30 strictly correlated electrons in a dome-shaped dot with a Gaussian core

In the continuous plane, 30 electrons have a density ρ that is the sum of a part ∝ exp(−r²), holding 1.5, and a part ∝ (1 − r²/16)^(3/2) for r < 4, holding 28.5. Pairs at distance d repel with w = 1/√(d² + 0.25). V is the least mean repulsion of any plan, a joint distribution of the 30 positions with density ρ.

Bounds on V are rounded outwards (lower ones down, upper ones up), and percentages come from the printed numbers.

A first bound uses only ∫r²ρ = 1.5·1 + 28.5·(32/7) = 1845/14. As Σ_{i<j} d² = 30Σ|r_i|² − |Σr_i|², the mean d² of the 435 pairs is at most (2/29)·(1845/14) ≈ 9.09, and since w is falling and convex in d², V is at least 435 times w at that d²: V ≥ 142.

Upper bounds. The mean number N(r) within r is 1, 2, … at r = 0.415, 0.595, 0.739, 0.864, 0.979, 1.09, 1.19, 1.28, 1.38, 1.47, 1.56, 1.65, 1.73, 1.82, 1.91, 1.99, 2.08, 2.16, 2.25, 2.34, 2.43, 2.53, 2.62, 2.72, 2.83, 2.95, 3.08, 3.24, 3.44. Cut ρ into 3000 thin annuli of equal weight, deal them into 100 equally likely configurations, optimize each one's angles and rotate it at random. Placing electrons at N(r) = t, 1 + t, 2 + t, … for 0 < t < 1 gives V ≤ 192.882, the zigzag t, 2 − t, 2 + t, 4 − t, 4 + t, … gives 192.809, and annealing the deal gives 192.724 (20 s).

Lower bounds. Suppose w ≥ g = u(r) + u(r′) + Σ_{l≤L} K_l(r, r′) cos lθ at all radii and mutual angles θ, where each kernel K_l is positive semidefinite. Summed over all pairs and self-pairs, its term is a sum of squared multipole moments, which average at least those of ρ (zero for l > 0). So V ≥ 29∫ρu + ½∬ρρK₀ − ½Σ∫ρK_l(r, r). A semidefinite program finds g in 22 radial splines, and interval arithmetic checks it everywhere, lowering it slightly where needed. Gaps to the best plan are relative to its repulsion:
L | unknowns | V ≥ | gap | time | g at r = r′ = 1.9
0 | 253 | 127.165 | 34% | 3 s | 0.261
1 | 506 | 164.082 | 15% | 5 s | 0.366 + 0.168 cos θ
2 | 759 | 178.819 | 7.2% | 6 s | 0.425 + 0.251 cos θ + 0.087 cos 2θ
3 | 1012 | 185.680 | 3.7% | 7 s | 0.463 + 0.304 cos θ + 0.129 cos 2θ + 0.048 cos 3θ
4 | 1265 | 189.102 | 1.9% | 8 s | 0.489 + 0.345 cos θ + 0.163 cos 2θ + 0.076 cos 3θ + 0.029 cos 4θ
6 | 1771 | 191.791 | 0.48% | 13 s | 0.519 + 0.392 cos θ + 0.203 cos 2θ + 0.110 cos 3θ + 0.057 cos 4θ + 0.027 cos 5θ + 0.010 cos 6θ
8 | 2277 | 192.482 | 0.13% | 23 s | 0.533 + 0.415 cos θ + 0.223 cos 2θ + 0.127 cos 3θ + 0.072 cos 4θ + 0.040 cos 5θ + 0.020 cos 6θ + 0.009 cos 7θ + 0.003 cos 8θ
12 | 3289 | 192.624 | 0.052% | 49 s | 0.539 + 0.426 cos θ + 0.233 cos 2θ + 0.136 cos 3θ + 0.080 cos 4θ + 0.046 cos 5θ + 0.026 cos 6θ + 0.013 cos 7θ + 0.006 cos 8θ + 0.003 cos 9θ + 0.001 cos 10θ
Terms of g under 0.0005 in size are left out.

So 192.624 ≤ V ≤ 192.724. What follows is uncertified.

The bound's derivative approximates the Kantorovich potential v = δV/δρ; a trap −v would balance the repulsion. The last three columns are averages over the best plan, for an electron at r and for the count within r:
r | N(r) | ρ | v − v(3.7) | outward force | distance to nearest neighbour | count's variance
0.18 | 0.19 | 1.9 | 9.50 | 0.49 | 0.74 | 0.2
0.32 | 0.60 | 1.8 | 9.40 | 0.91 | 0.75 | 0.2
0.84 | 3.80 | 1.6 | 8.60 | 2.1 | 0.80 | 0.2
1.2 | 7.13 | 1.3 | 7.73 | 2.7 | 0.84 | 0.4
1.5 | 10.33 | 1.2 | 6.87 | 3.0 | 0.86 | 1.3
1.8 | 13.75 | 1.0 | 5.92 | 3.3 | 0.93 | 0.5
2 | 16.09 | 0.93 | 5.26 | 3.4 | 0.98 | 1.7
2.3 | 19.54 | 0.78 | 4.22 | 3.5 | 1.1 | 1.6
2.6 | 22.78 | 0.62 | 3.18 | 3.4 | 1.1 | 0.5
3 | 26.39 | 0.41 | 1.87 | 3.0 | 1.3 | 0.5
3.5 | 29.24 | 0.16 | 0.486 | 2.5 | 1.5 | 0.4
3.7 | 29.77 | 0.078 | 0 | 2.2 | 1.6 | 0.2

How closely the rounded series for g follow w at r = r′ = 1.9 (rounded and not yet lowered, they can slightly exceed it):
θ | w | L = 1 | L = 2 | L = 4 | L = 12
15° | 1.420 | 0.528 | 0.743 | 1.032 | 1.291
30° | 0.906 | 0.511 | 0.686 | 0.855 | 0.905
45° | 0.650 | 0.485 | 0.602 | 0.650 | 0.649
60° | 0.509 | 0.450 | 0.507 | 0.490 | 0.509
75° | 0.423 | 0.409 | 0.415 | 0.398 | 0.423
90° | 0.366 | 0.366 | 0.338 | 0.355 | 0.365
105° | 0.327 | 0.323 | 0.285 | 0.327 | 0.327
120° | 0.300 | 0.282 | 0.256 | 0.297 | 0.302
150° | 0.270 | 0.221 | 0.251 | 0.257 | 0.269
180° | 0.261 | 0.198 | 0.261 | 0.260 | 0.261

Each program's dual is a relaxed pair distribution. In any plan 30 + 2⟨Σ_{i<j} cos lθ⟩ is a mean square, but these distributions need to keep it nonnegative only for l ≤ L:
l | L = 1 | L = 2 | L = 4 | L = 12 | plan
1 | 0.1 | 0.1 | 0.2 | 0.1 | 0.1
2 | −832 | 0.8 | 0.5 | 1.1 | 1.3
3 | 116 | −814 | 2.7 | 1.9 | 0.8
4 | 873 | 134 | 3 | 1.1 | 2.3
5 | −109 | 93 | −726 | 6 | 3
6 | −782 | 825 | 163 | 13 | 11